Pairing of 44 active electrons in shells of a spherical metal cluster: quasi-spin bounds

Above 13 frozen levels, the model keeps six levels (1j, 2g, 3d, 4s, 1k, 2h) at ε = 0, 0.1, 1.6, 2.2, 2.8, 3.2 (in model units), with room for 15, 9, 5, 1, 17, 11 time-reversed pairs. Of the 44 electrons, two in 3d stay unpaired (seniority 2), and their fixed energy 3.2 is left out. With p_j pairs in level j, and S₊ = Σ S_j₊ creating a pair in any state,
H = 0.2 p₂ + 3.2 p₃ + 4.4 p₄ + 5.6 p₅ + 6.4 p₆ − G S₊S₋, G = 0.1.
Bound the lowest energy E in this sector.

Bounds are rounded outwards (lower ones down, upper ones up), and the terms that go into them to the safe side. Gaps come from the printed numbers, unless stated otherwise.

Blocking leaves Ω = 15, 9, 3, 1, 17, 11 places for 21 pairs. The levels are quasi-spins 15/2, 9/2, 3/2, 1/2, 17/2, 11/2, with S_j₊S_j₋ = p_j(Ω_j − p_j + 1). The Fermi sea p = (15, 6, 0, 0, 0, 0) gives E ≤ 1.2 − 0.1·(15·1 + 6·4) = −2.7. The total quasi-spin is ≤ 28, so its Casimir gives S₊S₋ ≤ 21·36 = 756 and E ≥ 1.2 − 0.1·756 = −74.4. The state φ that attains 756 fills each level to 3/8, and has energy (3/8)·181.4 − 75.6 ≤ −7.57.

Schur complement. The state φ draws 21 of 56 places without replacement, so its energy variance is (21·35/55)·[1034.12/56 − (181.4/56)²] ≤ 106.555. Orthogonal to φ the quasi-spin is ≤ 27, so S₊S₋ ≤ 20·35 and H ≥ 1.2 − 0.1·700 = −68.8. The lower root of (−7.575 − E)(−68.8 − E) = 106.555 gives E ≥ −70.50.

Pair vibrations (RPA). Close the lowest two levels, with 24 pairs and energy 1.8. Let b = S_j₋/√Ω_j above and S_j₊/√Ω_j below. Then b†b is at most the number of excitations and [b, b†] ≤ 1, so Bogoliubov's sum of squares for true bosons, if stable, still bounds H from below. Give the bosons the coupling 0.044, and bound the other 0.056 of G by the Casimir. The modes solve
15/z + 9/(z − 0.2) + 3/(3.2 − z) + 1/(4.4 − z) + 17/(5.6 − z) + 11/(6.4 − z) = 1/0.044.
At z = 1.966 the left side is at most 7.6298 + 5.0963 + 2.4312 + 0.4109 + 4.6781 + 2.4809 < 1/0.044, so this chemical potential is stable, and the roots below that are ≤ 0.119 and 1.966. Their shifts from the closed levels give the zero-point energy, and the three missing pairs count at the chemical potential, so E ≥ 1.8 − 3·1.966 − (0.119 − 0) − (1.966 − 0.2) − 0.056·756 ≥ −48.32.

Barta. No off-diagonal element of H is positive, so E is at least the least local energy Hψ/ψ of any ψ > 0. With the amplitude Π x_j^p_j on each placement of the 21 pairs, Hψ/ψ = Σ 2ε_j p_j − G[21 + (Σ p_j/x_j)(Σ (Ω_j − p_j) x_j)]. For x = 1, 0.947, 0.517, 0.449, 0.393, 0.361, the five lowest of the 9,366 fillings p and the highest are
(12, 9, 0, 0, 0, 0): 1.8 − 0.1·(21 + 21.504·15.652) ≥ −33.96
(13, 8, 0, 0, 0, 0): 1.6 − 0.1·(21 + 21.448·15.599) ≥ −33.96
(14, 7, 0, 0, 0, 0): 1.4 − 0.1·(21 + 21.392·15.546) ≥ −33.96
(15, 6, 0, 0, 0, 0): 1.2 − 0.1·(21 + 21.336·15.493) ≥ −33.96
(0, 0, 3, 1, 17, 0): 109.2 − 0.1·(21 + 51.287·27.494) ≥ −33.91
(11, 0, 0, 0, 0, 10): 64 − 0.1·(21 + 38.701·21.565) ≥ −21.56
So E ≥ −33.96.

Two-level pieces. Write H as a sum of five pieces, each with one step of the spectrum and a share of G, so that E is at least the sum of their minima. With q pairs above level k, a piece is tridiagonal in q, for two quasi-spins that Perron–Frobenius makes maximal.
k | piece | quasi-spins | q | lowest ≥
1 | 0.2 q − 0.003 S₊S₋ | 15/2, 41/2 | 6 to 21 | 0.141
2 | 3 q − 0.053 S₊S₋ | 12, 16 | 0 to 21 | −14.211
3 | 1.2 q − 0.021 S₊S₋ | 27/2, 29/2 | 0 to 21 | −6.873
4 | 1.2 q − 0.02 S₊S₋ | 14, 14 | 0 to 21 | −6.713
5 | 0.8 q − 0.003 S₊S₋ | 45/2, 11/2 | 0 to 11 | −1.641
Summing all five, E ≥ −29.30.

The projected BCS state (S₁₊ + 0.96 S₂₊ + 0.51 S₃₊ + 0.41 S₄₊ + 0.33 S₅₊ + 0.3 S₆₊)²¹|blocked⟩/21! has a squared norm of about 8322369, the t²¹ coefficient of (1 + t)¹⁵ (1 + 0.9216 t)⁹ (1 + 0.2601 t)³ (1 + 0.1681 t) (1 + 0.1089 t)¹⁷ (1 + 0.09 t)¹¹. It has ⟨p⟩ ≈ 9.80, 5.71, 0.964, 0.233, 2.78, 1.52 and, from unrounded values, Σ 2ε_j⟨p_j⟩ ≤ 30.5569 and ⟨S₊S₋⟩ ≥ 571.1261, so E ≤ 30.5569 − 0.1·571.1261 ≤ −26.555. Barta's least and greatest local energies Hψ/ψ for a converged ψ > 0 (9,366 components, 0.3 s) give −26.581 ≤ E ≤ −26.580, with ⟨p⟩ ≈ 9.80, 5.71, 0.966, 0.230, 2.81, 1.48. That upper bound is a gain of 23.88 on the sea, of which this projected state misses 0.10%.

The column G = 0.1 gives the gap from each lower bound above to −26.580, as a share of that gain. The other two use their own gains, and retuned, unrounded bounds.
method | G = 0.025 | G = 0.1 | G = 0.4 | time
Casimir | 1389% | 200% | 28% | <1 ms
Schur | 1405% | 184% | 19% | <1 ms
bosons | 33% | 91% | 16% | 0.2 s
Barta | 126% | 31% | 1.2% | 70 ms
two-level pieces | 70% | 11% | 0.41% | 0.1 s